The saturation field of the spin-(½, 1) Ising–Heisenberg bond-alternating chain with single-ion anisotropy

Each cell n ∈ ℤ has spins aₙ and bₙ of lengths ½ and 1 (ħ = 1), and

H = H₀ − h Sᶻ_total, with H₀ = Σₙ [aₙ·bₙ − 0.75 bᶻₙaᶻₙ₊₁ + 0.5 (bᶻₙ)²].

Bracket h_sat, the least h at which the polarized state is a ground state.

Bounds and percentage ranges are rounded outwards (lower ends down, upper ends up), but values after ≈ are rounded to the nearest. Excesses come from the printed numbers.

The polarized state has ⟨H₀⟩ = 1/2 − 0.75 × 1/2 + 0.5 × 1 = 0.625 per cell. A magnon (one spin lowered by a step) of momentum k costs an eigenvalue of h + T, where the Hermitian matrix T has

T_aa = −0.25, T_bb = −0.625, T_ab = 0.5√2.

At every k, det(h + T) = h² − 0.875h − 11/32. The largest root in h is the same at every k (a flat band). Below it a magnon lowers the energy, so h_sat ≥ h₁ = (7 + √137)/16 ≈ 1.16904.

For each spin let ν = s − Sᶻ and β = S⁺/√(2s). Then, summing the quadratic form over sites, H = const + β†(h + T)β + V, with

V = Σₙ [ν(aₙ)ν(bₙ) − 0.75 ν(bₙ)ν(aₙ₊₁) + (h + 0.375) ν(bₙ)(ν(bₙ) − 1)/2].

Magnons attract through ν(bₙ)ν(aₙ₊₁), so h₁ might not suffice.

N magnons that change H₀ by E prove h_sat ≥ −E/N. A site named twice is lowered twice. On Bloch sums of the magnon pairs a₁a₂, a₁b₂, b₁a₂ and b₁b₂ with momentum 0, H₀ changes by [[−0.5, 0.5√2, 0.5√2, 0], [0.5√2, −0.875, 0, 0.5√2], [0.5√2, 0, −1.625, 0.5√2], [0, 0.5√2, 0.5√2, −1.25]], with lowest level at most −2.5844, so h_sat ≥ 1.2922, above h₁. Each row below limits the span from the first magnon to the last, in sites ordered a₁, b₁, a₂, …, which cramps the larger N.

N | greatest span | states | momentum | mean span | h_sat ≥ | above h₁?
2 | 48 | 97 | 0 | 1.7 | 1.29223 | yes
3 | 24 | 600 | 0 | 3.8 | 1.31039 | yes
4 | 12 | 644 | 0 | 5.8 | 1.32358 | yes
5 | 8 | 404 | 0 | 7.4 | 1.28059 | yes
6 | 6 | 144 | 0 | 5.3 | 0.89319 | no

The four magnons favour b₁a₂b₃a₄ (14%), b₁b₂b₃a₄ (12%) and b₁a₂b₃b₄ (10%), with the rest spread over other configurations. A matrix-product state of bond dimension 8 has ⟨H₀⟩ ≤ −0.734806 and ⟨Sᶻ⟩ ≥ 0.499999 per cell, which gives h_sat ≥ (0.625 + 0.734806)/(1.5 − 0.499999) ≥ 1.35980.

From above, H is the sum of the translates of

K = a₂·b₂ − (3/4) bᶻ₁aᶻ₂ + (1/4) [(bᶻ₁)² + (bᶻ₂)²] − h[aᶻ₂ + (1/2) (bᶻ₁ + bᶻ₂)],

whose polarized state lies below all its states with 1, 2, 3 and 4 magnons beyond h ≈ 2.0542, 1.264, 0.878 and 0.541 respectively (no larger number needs more than the highest of these), so h_sat ≤ 2.055. Longer runs of sites, and added terms that cancel between translates, give these upper bounds:

best cluster tried of each length | equal shares | best terms added | excess over 1.35980 | time
b₁a₂b₂ | 2.055 | 1.371 | 0.82% | 0.03 s
a₁…b₂ | 1.426 | 1.371 | 0.82% | 0.04 s
b₁…b₃ | 1.75001 | 1.3613 | 0.11% | 0.08 s
b₁…a₄ | 1.992 | 1.3609 | 0.081% | 0.1 s
b₁…b₄ | 1.645 | 1.36003 | 0.017% | 1 s

So 1.35980 ≤ h_sat ≤ 1.36003, which exceeds h₁ by 16.3 to 16.4%. The lower bound comes from the matrix-product state, and the upper from the row b₁…b₄, by separate certificates that are not printed.

With coupling g on (bᶻₙ)², and 2, 3 and 4 magnons kept within spans of only 32, 16 and 10 sites, which can understate or hide their binding:

g | h₁ | reached at | from 2 to 4 magnons | best upper bound on b₁…a₄
0.25 | (5 + √129)/16 ≈ 1.0224 | every k | 1.1841 (N = 4) | 1.2228
0.75 | (9 + 3√17)/16 ≈ 1.3356 | every k | 1.4772 (N = 4) | 1.5124
1 | (11 + √177)/16 ≈ 1.5190 | every k | 1.6445 (N = 4) | 1.6769
1.5 | (15 + √249)/16 ≈ 1.9237 | every k | 2.0160 (N = 4) | 2.0418
2 | (19 + √353)/16 ≈ 2.3618 | every k | 2.4272 (N = 4) | 2.4468